A gap by homotopy, when a simple bound is too crude: 6 electrons in 6 orbitals of silirane with its C2–H7 bond stretched to 1.55 Å

Silirane (C₂H₆Si, SMILES C1C[SiH2]1, with its heavy atoms numbered from the left), with its C2–H7 bond stretched from 1.08 to 1.55 Å. Bond lengths in Å: C1–C2 1.54; C2–Si 1.88. We keep 6 electrons in 6 localized RHF/cc-pVDZ orbitals, and freeze the other 26. Filled in the mean field: 1 = σ(C1–C2), 2 = σ(C2–H7), 3 = σ(C2–Si). Empty: 4 = σ*(C2–Si), 5 = σ*(C2–H7), 6 = σ*(C1–C2).
H = Σ h_pq E_pq + ½ Σ (pq|rs) (E_pq E_rs − δ_qr E_ps), where E_pq = a†_p↑ a_q↑ + a†_p↓ a_q↓. It is defined by these rounded integrals, in millihartree, with h_pq = h_qp and (pq|rs) = (qp|rs) = (rs|pq). Any others are small, and are set to zero.
h11 = −2881, h22 = −2387, h33 = −2560, h44 = −1751, h55 = −2078, h66 = −1965, h12 = −82, h13 = −214, h14 = −64, h15 = −16, h16 = 281, h23 = −96, h24 = 4, h25 = −373, h26 = 31, h34 = −394, h35 = −26, h36 = 50, h45 = 2, h46 = 23, h56 = 6
(11|11) = 679, (11|22) = 351, (11|33) = 404, (11|44) = 360, (11|55) = 385, (11|66) = 614, (22|22) = 540, (22|33) = 348, (22|44) = 301, (22|55) = 531, (22|66) = 353, (33|33) = 566, (33|44) = 454, (33|55) = 377, (33|66) = 402, (44|44) = 417, (44|55) = 328, (44|66) = 360, (55|55) = 566, (55|66) = 391, (66|66) = 609
(12|12) = 14, (13|13) = 22, (14|14) = 13, (15|15) = 18, (16|16) = 147, (23|23) = 18, (24|24) = 12, (25|25) = 156, (26|26) = 15, (34|34) = 105, (35|35) = 19, (36|36) = 19, (45|45) = 15, (46|46) = 15, (56|56) = 21
(11|12) = 6, (11|13) = 19, (11|14) = 29, (11|15) = −7, (11|16) = −6, (11|23) = −4, (11|24) = −10, (11|25) = 106, (11|26) = −28, (11|34) = 86, (11|35) = −10, (11|36) = −26, (11|45) = −21, (11|46) = −9, (11|56) = −5, (22|12) = 21, (22|15) = 24, (22|16) = −73, (22|23) = 28, (22|24) = −8, (22|25) = −6, (22|34) = 83, (22|35) = 21, (22|36) = 8, (22|45) = 3, (22|46) = 6, (22|56) = −7, (33|12) = −2, (33|13) = 34, (33|14) = 17, (33|15) = −9, (33|16) = −78, (33|23) = 11, (33|24) = 17, (33|25) = 100, (33|26) = 8, (33|34) = 75, (33|35) = 4, (33|36) = −18, (33|45) = 1, (33|46) = −13, (33|56) = 22, (44|13) = 25, (44|14) = 12, (44|15) = −6, (44|16) = −62, (44|23) = 3, (44|24) = 13, (44|25) = 85, (44|26) = 2, (44|34) = 42, (44|36) = −12, (44|45) = −3, (44|46) = −10, (44|56) = 15, (55|12) = 17, (55|13) = 4, (55|14) = 4, (55|15) = 19, (55|16) = −91, (55|23) = 23, (55|24) = −9, (55|25) = 8, (55|26) = 2, (55|34) = 103, (55|35) = 17, (55|36) = 5, (55|45) = −2, (55|46) = 2, (66|12) = 4, (66|13) = 13, (66|14) = 24, (66|15) = −7, (66|23) = 2, (66|24) = −7, (66|25) = 110, (66|26) = −21, (66|34) = 95, (66|35) = −5, (66|36) = −19, (66|45) = −18, (66|46) = −4, (66|56) = 1
(12|13) = −3, (12|14) = −3, (12|15) = 14, (12|16) = −14, (12|23) = 3, (12|24) = −2, (12|25) = 9, (12|26) = −10, (12|34) = 5, (12|35) = 4, (12|36) = 2, (12|45) = 1, (12|46) = 2, (12|56) = −13, (13|14) = 12, (13|15) = −4, (13|16) = −6, (13|23) = −1, (13|24) = 4, (13|25) = 4, (13|34) = 2, (13|35) = −2, (13|36) = −16, (13|45) = 1, (13|46) = −14, (13|56) = 3, (14|15) = −4, (14|16) = −2, (14|23) = 1, (14|24) = 2, (14|25) = 4, (14|34) = 8, (14|35) = −1, (14|36) = −12, (14|46) = −11, (14|56) = 2, (15|16) = −8, (15|23) = 4, (15|24) = −1, (15|25) = −1, (15|26) = −11, (15|35) = 5, (15|36) = 3, (15|45) = 3, (15|46) = 3, (15|56) = −16, (16|23) = −4, (16|24) = 4, (16|25) = −42, (16|26) = −6, (16|34) = −50, (16|36) = −6, (16|45) = 7, (16|46) = 9, (16|56) = −8, (23|24) = 8, (23|25) = 5, (23|26) = 2, (23|34) = 13, (23|35) = 17, (23|36) = 3, (23|45) = 12, (23|46) = 1, (23|56) = −1, (24|25) = 4, (24|26) = 2, (24|34) = −5, (24|35) = 9, (24|36) = −1, (24|45) = 11, (24|46) = −1, (24|56) = 1, (25|26) = −7, (25|34) = 45, (25|35) = 2, (25|36) = −1, (25|45) = −7, (25|46) = −1, (25|56) = 8, (26|34) = 3, (26|36) = 3, (26|45) = 1, (26|56) = 15, (34|35) = 7, (34|45) = −4, (34|46) = −3, (34|56) = 9, (35|36) = 4, (35|45) = 14, (35|46) = 3, (35|56) = −2, (36|45) = 2, (36|46) = 14, (36|56) = 1, (45|46) = 1, (45|56) = −2, (46|56) = −2

The aim is a proved window on the lowest singlet level, starting from an operator below H whose levels can be written down. The exact low levels and their states were computed first, by diagonalization. No proof relies on them, but they were used to pose the problem, and help to choose where to start, which bounds to try or keep and when to stop. A ket such as |22u0d0⟩ is the normalized, spin-adapted configuration with those occupations n1, n2, …, where u and d are single electrons that raise and lower the running spin by ½ (Condon–Shortley phases, creators in orbital order). Numbers are shown rounded, so 0.00 need not be exactly zero, and bounds are rounded outwards. Any number whose inputs aren't all shown comes from unrounded values, and a list of the lowest or largest may stop within a tie.

Setting up
E₁ ≤ E₂ ≤ … are the levels of H on the 175 singlet configurations of 6 electrons.
Measure energies from ⟨222000|H|222000⟩ = 2h11 + 2h22 + 2h33 + (11|11) + (22|22) + (33|33) + 4(11|22) + 4(11|33) + 4(22|33) − 2(12|12) − 2(13|13) − 2(23|23) = −2·2881 − 2·2387 − 2·2560 + 679 + 540 + 566 + 4·351 + 4·404 + 4·348 − 2·14 − 2·22 − 2·18 = −9567. The mean field of |222000⟩, F_pq = h_pq + Σ_r n_r [(pq|rr) − ½(pr|rq)], has F11 = −728, F22 = −481, F33 = −530, F44 = 349, F55 = 315, F66 = 592, F12 = −58, F13 = −164, F23 = −62, F45 = −39, F46 = −9 and F56 = 37, with the rest at most 2 in size.
The lowest diagonal energies:
  |222000⟩ at 0
  ⟨22u0d0|H|22u0d0⟩ = F55 − F33 − (33|55) + 2(35|35) = 315 + 530 − 377 + 2·19 = 506 (σ(C2–Si) → σ*(C2–H7))
  ⟨2u2d00|H|2u2d00⟩ = F44 − F22 − (22|44) + 2(24|24) = 349 + 481 − 301 + 2·12 = 553 (σ(C2–H7) → σ*(C2–Si))
  ⟨2u20d0|H|2u20d0⟩ = F55 − F22 − (22|55) + 2(25|25) = 315 + 481 − 531 + 2·156 = 577 (σ(C2–H7) → σ*(C2–H7))
  |22ud00⟩ at 635

A trial state for E₁
Let ψ be the normalized lowest state in a trial space of selected configurations, with the mean μ (an upper bound), the residual r = (H − μ)ψ and the variance σ² = |r|². Select |222000⟩. Then μ = 0.0 and σ² = 80300. Adding a configuration f, with residual r and Δ = H_ff − μ, should lower μ by the second-order gain √(Δ²/4 + r²) − Δ/2 ≈ r²/Δ. Each addition cancels its share of σ², but brings new residuals.
Candidates to add:
  |220200⟩ (σ(C2–Si)² → σ*(C2–Si)²): r = 105, Δ = 1135, gain 9.6, share 14%
  |2uudd0⟩: r = 62, Δ = 1093, gain 3.5, share 5%
  |2udud0⟩: r = −54, Δ = 867, gain 3.4, share 4%
  |202020⟩ (σ(C2–H7)² → σ*(C2–H7)²): r = 156, Δ = 886, gain 27, share 30%
  |u2ud0d⟩: r = −65.8, Δ = 1522, gain 2.8, share 5%
  |u2du0d⟩: r = 62, Δ = 1312, gain 2.9, share 5%
  |022002⟩ (σ(C1–C2)² → σ*(C1–C2)²): r = 147, Δ = 1766, gain 12, share 27%
Add all but |2uudd0⟩ and |u2ud0d⟩, the best five of these for μ. Then μ = −52.1 and σ² = 13200. Choosing by gain gives μ = −50.7, σ² = 15600. Choosing by share gives μ = −50.4, σ² = 14500. If the first level is E and the second is at least β > μ, then ⟨(H − E)(H − β)⟩ ≥ 0 gives Temple's bound E ≥ μ − σ²/(β − μ), whose last term is the loss.

Dropping every square
For any occupations ν, put ρ_pp = n_p − ν_p and, for p < q, ρ_pq = E_pq + E_qp. With a and b running over these pairs, H = c + Σ u_a ρ_a + W, where W = ½ Σ (a|b) ρ_a ρ_b and u_pq = h_pq + Σ_r [ν_r (pq|rr) − ½(pr|rq)]. Any part of W with a positive definite matrix is a sum of squares and can be dropped, as in Onsager's argument.
Take ν from |222000⟩, so that u_pq = F_pq + ½ Σ_r (ν_r − 1)(pr|rq):
  u11 = −728 + ½(679 + 14 + 22 − 13 − 18 − 147) = −459.5
  u22 = −481 + ½(14 + 540 + 18 − 12 − 156 − 15) = −286.5
  u33 = −530 + ½(22 + 18 + 566 − 105 − 19 − 19) = −298.5
  u44 = 349 + ½(13 + 12 + 105 − 417 − 15 − 15) = 190.5
  u55 = 315 + ½(18 + 156 + 19 − 15 − 566 − 21) = 110.5
  u66 = 592 + ½(147 + 15 + 19 − 15 − 21 − 609) = 360
  u13 = −164 + ½(19 + 3 + 34 − 8 − 5 + 6) = −139.5
  u12 = −42.5, u14 = 1.5, u15 = −5.5, u16 = −3.5, u23 = −44, u24 = −2, u25 = −2.5, u26 = 3.5, u34 = 11.5, u35 = −5.5, u36 = 1, u45 = −32, u46 = −1, u56 = 30.5
There W has the mean ½ Σ (pq|pq)⟨ρ_pq²⟩ = 13 + 18 + 147 + 12 + 156 + 15 + 105 + 19 + 19 = 504, so c = −504. The rounded matrix (a|b) is positive definite, by an exact check, once 0.5 is added to each (pq|pq) with p < q. As ρ_pq² ≤ 4, this shows that W ≥ −½·0.5·4·15 = −15. That leaves the one-electron operator 1570 + Σ u_pq E_pq. Rotating the orbitals to diagonalize u turns its diagonal into −553.2, −213.6, −278.1, 201.3, 96.3 and 363.9. The lowest fillings in this sector:
  222000, one singlet: 1570 − 2·553.2 − 2·213.64 − 2·278.1 = −519.9
  212010, one singlet: −519.9 + 213.6 + 96.3 = −210.0
  221010, one singlet: −519.9 + 278.1 + 96.3 = −145.5
  212100, one singlet: −519.86 + 213.64 + 201.3 = −104.9
  221100, one singlet: −519.9 + 278.1 + 201.3 = −40.5
  212001, one singlet: −519.9 + 213.6 + 363.9 = 57.6
  202020, one singlet: −519.9 + 2·213.6 + 2·96.3 = 99.9
So E₁ ≥ −520, E₂ ≥ −210, E₅ ≥ −41 and E₆ ≥ 57. With β = −210, which isn't above μ, there's no bound yet.

Putting the squares back gradually
Call that one-electron operator B. As V = H − B ≥ 0, every level of H(s) = B + sV rises with s. So start from a level of B that is high enough, and raise s, so that the level below rises towards it. A lower bound on that level there holds for all larger s, which leaves one level fewer to follow (Goerisch's and Plum's homotopy).
The eigenvalues θ₁ ≤ θ₂ ≤ … of H in a trial space of selected configurations (Ritz values) bound the levels from above. Their unit vectors φ_k, with the largest coefficient positive, have residuals r_k = (H − θ_k)φ_k outside that space. Lehmann's bound is Temple's for m states at once. If level m + 1 is at least β > θ_m, then levels 1 to m are at least the eigenvalues, in order, of the matrix L_kl = θ_k δ_kl − r_k·r_l/√((β − θ_k)(β − θ_l)). For every s, select the 120 configurations with at most three electrons moved from |222000⟩. Each bound is L's top eigenvalue. At each stage, scan all the remaining s up to 1, in steps of 0.02, and take the one with the highest bound plus 15s, which favours long steps. The rows show that s, up to two others near it and the one nearest the estimate. The homotopy was run from each of B's levels 3 to 8, in each of three trial spaces. The run below was picked, among those of at most four stages that raise s at least twice, for a wide gap at a low cost. A run with more stages reached β = 73 (computed).
At s = 0, θ₅ = −40 belongs to 0.89|2u2d00⟩ − 0.30|u22d00⟩ + …, in which ⟨V⟩ = 593. So it should reach β = 57 near s = 97/593 = 0.16. From the scan:
  s = 0.12: θ₅ = 29.9, L55 = 29.87 − 1.18/27.1 = 29.8, level 5 ≥ 29
  s = 0.16: θ₅ = 53.0, L55 = 52.95 − 3.32/4.05 = 52.1, level 5 ≥ 52
  s = 0.18: θ₅ = 64.4, too far
Take s = 0.16, so E₅ ≥ 52.
At s = 0.16, θ₄ = −1 belongs to 0.80|22ud00⟩ − 0.46|u22d00⟩ + …, in which ⟨V⟩ = 643. So it should reach β = 52 near s = 0.16 + 53/643 = 0.24. From the scan:
  s = 0.16: θ₄ = −1.3, L44 = −1.3 − 4.78/53.3 = −1.4, level 4 ≥ −2
  s = 0.22: θ₄ = 37.1, L44 = 37.1 − 13.6/14.9 = 36.2, level 4 ≥ 36
  s = 0.24: θ₄ = 49.8, L44 = 49.83 − 18.4/2.17 = 41.4, level 4 ≥ 41
Take s = 0.24, so E₄ ≥ 41.
At s = 0.24, θ₃ = 10 belongs to 0.80|2u20d0⟩ + 0.40|2u2d00⟩ + …, in which ⟨V⟩ = 619. So it should reach β = 41 near s = 0.24 + 31/619 = 0.29. From the scan:
  s = 0.26: θ₃ = 22.3, L33 = 22.3 − 11.1/18.7 = 21.7, level 3 ≥ 21
  s = 0.28: θ₃ = 34.6, L33 = 34.55 − 13.7/6.45 = 32.4, level 3 ≥ 32
  s = 0.3: θ₃ = 46.7, too far
Take s = 0.28, so E₃ ≥ 32.
At s = 0.28, θ₂ = −46 belongs to 0.81|22u0d0⟩ − 0.43|u220d0⟩ + …, in which ⟨V⟩ = 569. So it should reach β = 32 near s = 0.28 + 78/569 = 0.42. From the scan:
  s = 0.32: θ₂ = −23.5, L22 = −23.5 − 32.6/55.5 = −24.1, level 2 ≥ −25
  s = 0.4: θ₂ = 21.4, L22 = 21.4 − 75.0/10.6 = 14.3, level 2 ≥ 14
  s = 0.42: θ₂ = 32.5, too far
  s = 0.44: θ₂ = 43.6, too far
Take s = 0.4, so E₂ ≥ 14.

Closing the window on E₁
With β = 14, E₁ ≥ −52.1 − 13200/66.1 = −252. From here, aim for a window of at most 5 on E₁.

Improving the trial state for E₁
The largest |r| are 47 on |ud20ud⟩, 40 on |u2ud0d⟩ and 36 on |002022⟩. Totals above each cut:
  above 20: eight configurations, gain 5.8, share 70%
  above 10: 23 configurations, gain 7.6, share 92%
  above 5: 39 configurations, gain 8.1, share 97%
  above 3: 53 configurations, gain 8.2, share 99.1%
This step's goal is to bring the window on E₁ below 4.6. Of the cuts on |r| that were tried (30, 20, 10, 5 and 3), take the highest that meets the goal. Add all above 3, and then any whose new residuals are above it, which takes the trial space from six to 69 configurations. Then μ = −60.14 and σ² = 177. So E₁ ≥ −60.14 − 177/74.1 = −62.53.

Result
So E₁ lies in [−62.53, −60.14], a window of 2.39. Diagonalization gives E₁ = −60.239 and E₂ = 338 (computed).

A second case: two Si–H σ bonds of silirane with its Si–H9 bond stretched to 3.60 Å

Silirane (C₂H₆Si, SMILES C1C[SiH2]1, with its heavy atoms numbered from the left), with its Si–H9 bond stretched from 1.45 to 3.60 Å. Bond lengths in Å: Si–H8 1.45. We keep 4 electrons in 4 localized RHF/cc-pVDZ orbitals, and freeze the other 28. Filled in the mean field: 1 = σ(Si–H8), 2 = σ(Si–H9). Empty: 3 = σ*(Si–H9), 4 = σ*(Si–H8).
Now H has these integrals:
h11 = −1581, h22 = −1009, h33 = −953, h44 = −919, h12 = −20, h13 = −11, h14 = 28, h23 = −76, h24 = −72, h34 = −101
(11|11) = 581, (11|22) = 192, (11|33) = 270, (11|44) = 500, (22|22) = 347, (22|33) = 309, (22|44) = 208, (33|33) = 328, (33|44) = 272, (44|44) = 472
(12|12) = 9, (13|13) = 21, (14|14) = 116, (23|23) = 122, (24|24) = 23, (34|34) = 28
(11|12) = −17, (11|13) = −14, (11|14) = −70, (11|23) = 73, (11|24) = 61, (11|34) = −33, (22|12) = 9, (22|13) = 18, (22|14) = 23, (22|23) = −61, (22|24) = −26, (22|34) = 35, (33|12) = 9, (33|13) = 3, (33|14) = 33, (33|23) = −3, (33|24) = −5, (33|34) = 11, (44|12) = −10, (44|13) = −2, (44|14) = −69, (44|23) = 66, (44|24) = 53, (44|34) = −26
(12|13) = 9, (12|14) = 23, (12|23) = 12, (12|24) = 2, (12|34) = 9, (13|14) = −3, (13|23) = 1, (13|24) = 4, (13|34) = 18, (14|23) = 15, (14|24) = −9, (14|34) = 12, (23|24) = 38, (23|34) = −22, (24|34) = −3

The aim is a proved window on the lowest singlet level, starting from an operator below H whose levels can be written down. Again the exact levels and states were used to pose the problem, and help to choose where to start, which bounds to try or keep and when to stop.

Setting up
E₁ ≤ E₂ ≤ … are the levels of H on the 20 singlet configurations of 4 electrons.
Measure energies from ⟨2200|H|2200⟩ = 2h11 + 2h22 + (11|11) + (22|22) + 4(11|22) − 2(12|12) = −2·1581 − 2·1009 + 581 + 347 + 4·192 − 2·9 = −3502. The mean field of |2200⟩ has F11 = −625, F22 = −287, F33 = 62, F44 = 358, F12 = −28 and F34 = −132, with the rest at most 2 in size.
The lowest diagonal energies:
  |2200⟩ at 0
  ⟨2ud0|H|2ud0⟩ = F33 − F22 − (22|33) + 2(23|23) = 62 + 287 − 309 + 2·122 = 284 (σ(Si–H9) → σ*(Si–H9))
  ⟨2020|H|2020⟩ = 2F33 − 2F22 + (22|22) + (33|33) − 4(22|33) + 2(23|23) = 2·62 + 2·287 + 347 + 328 − 4·309 + 2·122 = 381 (σ(Si–H9)² → σ*(Si–H9)²)
  |u2d0⟩ at 459, |2u0d⟩ at 483, |ud20⟩ at 550

A trial state for E₁
Select |2200⟩. Then μ = 0.0 and σ² = 33100.
Candidates to add:
  |2020⟩: r = 122, Δ = 381, gain 36, share 45%
  |20ud⟩ (σ(Si–H9)² → σ*(Si–H9) σ*(Si–H8)): r = 53.7, Δ = 752, gain 3.8, share 9%
  |0202⟩ (σ(Si–H8)² → σ*(Si–H8)²): r = 116, Δ = 1251, gain 11, share 41%
Add |2020⟩ and |20ud⟩, the best two of these for μ. Then μ = −53.1 and σ² = 17900. Choosing by gain gives μ = −45.3, σ² = 16100.

Dropping every square
Take ν from |2200⟩, so that u_pq = F_pq + ½ Σ_r (ν_r − 1)(pr|rq):
  u11 = −625 + ½(581 + 9 − 21 − 116) = −398.5
  u22 = −287 + ½(9 + 347 − 122 − 23) = −181.5
  u33 = 62 + ½(21 + 122 − 328 − 28) = −44.5
  u44 = 358 + ½(116 + 23 − 28 − 472) = 177.5
  u23 = 0 + ½(9 − 61 + 3 + 3) = −23
  u34 = −132 + ½(−3 + 38 − 11 + 26) = −107
  u12 = −28, u13 = −9.5, u14 = −6.5, u24 = −16
There W has the mean ½ Σ (pq|pq)⟨ρ_pq²⟩ = 21 + 116 + 122 + 23 = 282, so c = −282. The rounded matrix (a|b) is positive definite, by an exact check, once 1 is added to each (pq|pq) with p < q. As ρ_pq² ≤ 4, this shows that W ≥ −½·1·4·6 = −12. That leaves the one-electron operator 866 + Σ u_pq E_pq. Rotating the orbitals to diagonalize u turns its diagonal into −402.8, −184.8, −80.3 and 220.8. The lowest fillings in this sector:
  2200, one singlet: 866 − 2·402.75 − 2·184.76 = −309.0
  2110, one singlet: −309.0 + 184.8 − 80.3 = −204.5
  2020, one singlet: −309.0 + 2·184.8 − 2·80.3 = −100.0
  1210, one singlet: −309.0 + 402.8 − 80.3 = 13.5
  2101, one singlet: −309.0 + 184.76 + 220.78 = 96.5
  1120, one singlet: −309.02 + 402.8 + 184.8 − 2·80.3 = 118.0
So E₁ ≥ −310, E₂ ≥ −205, E₄ ≥ 13 and E₅ ≥ 96. With β = −205, which isn't above μ, there's no bound yet.

Putting the squares back gradually
For every s, select the 19 configurations with at most three electrons moved from |2200⟩. The homotopy was run from each of B's levels 3 to 8, in each of two trial spaces. The run below was picked, among those of at most four stages that raise s at least twice, for a wide gap at a low cost. A run with more stages reached β = 31 (computed).
At s = 0, θ₄ = 13 belongs to 0.89|u2d0⟩ + 0.36|u20d⟩ + …, in which ⟨V⟩ = 355. So it should reach β = 96 near s = 83/355 = 0.23. From the scan:
  s = 0.12: θ₄ = 54.1, L44 = 54.1 − 3.22/41.9 = 54.0, level 4 ≥ 54
  s = 0.18: θ₄ = 73.2, L44 = 73.2 − 9.19/22.8 = 72.8, level 4 ≥ 72
  s = 0.24: θ₄ = 91.6, L44 = 91.62 − 20.1/4.38 = 87.0, level 4 ≥ 87
Take s = 0.24, so E₄ ≥ 87.
At s = 0.24, θ₃ = −15 belongs to 0.83|2020⟩ + 0.46|20ud⟩ + …, in which ⟨V⟩ = 387. So it should reach β = 87 near s = 0.24 + 102/387 = 0.50. From the scan:
  s = 0.36: θ₃ = 34.3, L33 = 34.3 − 1240/52.7 = 10.8, level 3 ≥ 10
  s = 0.38: θ₃ = 43.1, L33 = 43.1 − 1370/43.9 = 11.9, level 3 ≥ 11
  s = 0.4: θ₃ = 52.0, L33 = 52.0 − 1500/35.0 = 9.1, level 3 ≥ 9
  s = 0.5: θ₃ = 98.5, too far
Take s = 0.38, so E₃ ≥ 11.
At s = 0.38, θ₂ = −32 belongs to 0.91|2ud0⟩ + 0.36|2u0d⟩ + …, in which ⟨V⟩ = 419. So it should reach β = 11 near s = 0.38 + 43/419 = 0.48. From the scan:
  s = 0.38: θ₂ = −32.5, L22 = −32.5 − 0.404/43.5 = −32.5, level 2 ≥ −33
  s = 0.42: θ₂ = −16.0, L22 = −16.0 − 10.7/27.0 = −16.4, level 2 ≥ −17
  s = 0.46: θ₂ = 0.0, L22 = 0.0 − 38.5/11.0 = −3.5, level 2 ≥ −4
  s = 0.48: θ₂ = 7.8, L22 = 7.79 − 60.2/3.21 = −11.0, level 2 ≥ −11
Take s = 0.46, so E₂ ≥ −4.

Closing the window on E₁
With β = −4, E₁ ≥ −53.1 − 17900/49.1 = −418. From here, aim for a window of at most 2 on E₁.

Improving the trial state for E₁
The largest |r| are 108 on |0202⟩, 53 on |2002⟩ and 40 on |0022⟩. Totals above each cut:
  above 30: three configurations, gain 12, share 89%
  above 20: four configurations, gain 14, share 94%
  above 10: 10 configurations, gain 15, share 99%
  above 5: 14 configurations, gain 15, share 99.7%
This step's goal is to bring the window on E₁ below 1.84. Of the cuts on |r| that were tried (100, 50, 30, 20 and 10), take the highest that meets the goal. Add all above 10, and then any whose new residuals are above it, which takes the trial space from three to 16 configurations. Then μ = −69.57 and σ² = 119. So E₁ ≥ −69.568 − 119/65.6 = −71.39.

Result
So E₁ lies in [−71.39, −69.56], a window of 1.83. Diagonalization gives E₁ = −69.753 and E₂ = 186 (computed).